Three different atoms in a one-dimensional trap

Atoms A, B and C of masses 2, 4 and 3 move on a continuous line, each in a harmonic trap with ħ = ω = 1. Pairs repel by gδ(x − x′), with g(AB) = 0.5, g(AC) = 2 and g(BC) = 0.5. E is the lowest level of even parity of the internal motion, without the centre of mass's ½.

Bounds are rounded outwards (lower ones down, upper ones up). Gaps come from the printed numbers.

In mass-scaled coordinates this is a plane oscillator, where a pair of reduced mass μ makes a δ line of strength γ = g√μ: 0.5√(4/3) = 0.57735 for AB, 2√(6/5) = 2.1909 for AC and 0.5√(12/7) = 0.65465 for BC. Each ordering fills a wedge of angle φ, with cos²φ = (4/3) × (6/5)/2² = 2/5 (50.768°) for BAC, cos²φ = (4/3) × (12/7)/4² = 1/7 (67.792°) for ABC and cos²φ = (6/5) × (12/7)/3² = 8/35 (61.439°) for ACB. Free levels are 1, 3, 3, 3, 5, 5, 5, 5, …, and hard cores on all three pairs give 1 + 180°/67.792° in ABC, so 1 ≤ E ≤ 3.656.

In the free state with (0, 0) quanta along and across AB, √π V = 0.57735 + 2.1909 + 0.65465 ≈ 3.423, so first order estimates 1 + 3.423/√π = 2.931.

Weinstein weakens each line by letting it act on only n Hermite modes. With G their free resolvent, each negative eigenvalue of 1/γ + G(ε) is a level lifted above ε. Take ε = 1.97 and the mode exp(−x²/2), which leaves 1.47 for the motion across. On one line G = Γ(−0.485)/2Γ(0.015) = −0.0269. Between lines √π G = Σⱼ C(2j, j) 4⁻ʲ cos²ʲφ/(2j + 1 − ε):
AB and AC: −1/0.97 + (1/5)/1.03 + (3/50)/3.03 + (1/50)/5.03 + (7/1000)/7.03 + …, so the whole series gives G = −0.4579
AB and BC: −1/0.97 + (1/14)/1.03 + (3/392)/3.03 + (5/5488)/5.03 + 0.000114/7.03 + …, so G = −0.5410
AC and BC: −1/0.97 + (4/35)/1.03 + (24/1225)/3.03 + (32/8575)/5.03 + 0.000746/7.03 + …, so G = −0.5149.
On AB, AC and BC, 1/γ + G = [[1.7321 − 0.0269, −0.4579, −0.5410], [−0.4579, 0.4564 − 0.0269, −0.5149], [−0.5410, −0.5149, 1.5275 − 0.0269]], with eigenvalues −0.015, 1.50 and 2.15. Of one free level under 1.97, none can stay, so E ≥ 1.97. At 2.02, [[1.750, −0.424, −0.510], [−0.424, 0.474, −0.483], [−0.510, −0.483, 1.545]] lifts zero of one, too few.

Rayleigh–Ritz with polynomials in each wedge's polar coordinates gives upper bounds. Gaps are relative to the shift from 1, about 1.09.
n | trial functions | lower | upper | gap | time
1 | 7 | 1.97 | 2.10 | 12% | 0.12 s
2 | 19 | 2.074 | 2.090 | 1.5% | 0.14 s
4 | 61 | 2.0862 | 2.0893 | 0.28% | 0.16 s
8 | 127 | 2.08842 | 2.08926 | 0.077% | 0.22 s
16 | 271 | 2.08899 | 2.08926 | 0.025% | 0.41 s
32 | 433 | 2.089172 | 2.089258 | 0.0079% | 1.0 s
So 2.089172 ≤ E ≤ 2.089258. Eight modes give 1.855 without AB (whose trial ⟨V⟩ is 0.177), 1.542 without AC (whose trial ⟨V⟩ is 0.224) and 1.805 without BC (whose trial ⟨V⟩ is 0.213).

The same methods enclose the other low levels of this symmetry.
level | free | bounds (lower at n = 8) | all cores hard
second | 3 | [3.322508, 3.322512] | 1 + 180°/61.439° ≈ 3.930 in ACB
third | 3 | [3.596178, 3.596242] | 1 + 180°/50.768° ≈ 4.546 in BAC
fourth | 3 | [3.9543, 3.9563] | 3 + 180°/67.792° ≈ 5.655 in ABC
fifth | 5 | [5.174115, 5.174117] | 3 + 180°/61.439° ≈ 5.930 in ACB
sixth | 5 | [5.308456, 5.308469] | 1 + 360°/67.792° ≈ 6.310 in ABC

Scaling all couplings:
g(AB), g(AC), g(BC) | lower at n = 16 | upper
0.05, 0.2, 0.05 | 1.1799356 | 1.1799377
0.25, 1, 0.25 | 1.698751 | 1.698847
1, 4, 1 | 2.52975 | 2.53015
5, 20, 5 | 3.35448 | 3.35460